A ring of 20 squares around 1/2 of a flux quantum

· · · A B ·
· C D E F G
H I ○ ○ J K
L ○ ○ M N ·
O P Q R · ·
S T · · · ·

A flux f = 1/2 threads the hole ○, and the lettered unit squares are field-free, with Neumann walls. Bound the lowest eigenvalue λ₁ of the continuum magnetic Laplacian.

Bounds, including those on the difference between two levels, are rounded outwards (lower ones down, upper ones up). Gaps and that difference come from the printed bounds.

For an upper bound, let ψ have constant modulus, and let its phase change only across the strips from the hole to the outside: D, L and Q of length 1; AE, CI, HI, JK, MN, MR and PT of length 2. They cross at right angles in I and M, and add like resistors, to Σ1/length = 13/2, so λ₁ ≤ π²/(20×13/2) ≤ 0.0760.

From below, split ψ into its means on the squares and a remainder, which costs at least π². That gives 1/λ₁ ≤ 1/a + 1/π², where a is the lowest level of the squares' graph Laplacian, with the phase π on OP and ST. Less 0.0321, that matrix has these Gaussian pivots:

square | neighbours | diagonal | pivot
A | B E | 1.9679 | 1.968
B | A F | 1.9679 | 1.460
C | D I | 1.9679 | 1.968
D | C E | 1.9679 | 1.460
E | A D F | 2.9679 | 1.598
F | B E G J | 3.9679 | 2.145
G | F K | 1.9679 | 1.502
H | I L | 1.9679 | 1.968
I | C H | 1.9679 | 0.646
J | F K N | 2.9679 | 2.307
K | G J | 1.9679 | 0.516
L | H O | 1.9679 | 1.006
M | N R | 1.9679 | 1.968
N | J M | 1.9679 | 0.323
O | L P S | 2.9679 | 1.807
P | O Q T | 2.9679 | 2.415
Q | P R | 1.9679 | 1.554
R | M Q | 1.9679 | 0.029
S | O T | 1.9679 | 0.807
T | P S | 1.9679 | 0.0097

All 20 are positive, so a > 0.0321 and λ₁ ≥ 0.0319. On Crouzeix–Raviart triangles of diameter h:

h | edges | Liu's bound | linear Ritz | gap/Ritz | time
1 | 137 | 0.0375 | 0.0497 | 25% | 20 ms
1/2 | 514 | 0.0403 | 0.0452 | 11% | 50 ms
1/4 | 1988 | 0.0415 | 0.0436 | 4.8% | 90 ms
1/8 | 7816 | 0.04212 | 0.04289 | 1.8% | 0.4 s

Given Liu's bound on a higher level, Lehmann–Goerisch with quartic elements encloses two.

f | graph bound | given | λ₁ | λ₂ | strips' bound
1/12 | 0.00102 | λ₃ ≥ 0.264 | 0.001368 to 0.001369 | 0.1402 to 0.1403 | π²/4680 ≤ 0.00211
1/6 | 0.00411 | λ₃ ≥ 0.285 | 0.005460 to 0.005461 | 0.1239 to 0.1241 | π²/1170 ≤ 0.00844
1/4 | 0.00921 | λ₃ ≥ 0.313 | 0.01222 to 0.01223 | 0.1044 to 0.1045 | π²/520 ≤ 0.0190
1/3 | 0.0161 | λ₃ ≥ 0.342 | 0.02154 to 0.02155 | 0.08482 to 0.08484 | 2π²/585 ≤ 0.0338
5/12 | 0.0248 | λ₃ ≥ 0.37 | 0.03305 to 0.03306 | 0.06680 to 0.06681 | 5π²/936 ≤ 0.0528
1/2 | 0.0319 | λ₃ ≥ 0.384 | 0.04249 to 0.04250 | 0.05513 to 0.05515 | π²/130 ≤ 0.0760

At f = 1/2 they avoid crossing by 0.0126 to 0.0127, and the lower quartic state has these probabilities, in percent and uncertified:

  ·   ·   · 8.9 9.5   ·
  · 3.3 5.5 8.1 9.4 9.9
0.7 1.8   ○   ○ 9.0 9.7
0.1   ○   ○ 6.2 7.7   ·
0.3 1.0 2.7 4.7   ·   ·
0.6 0.9   ·   ·   ·   ·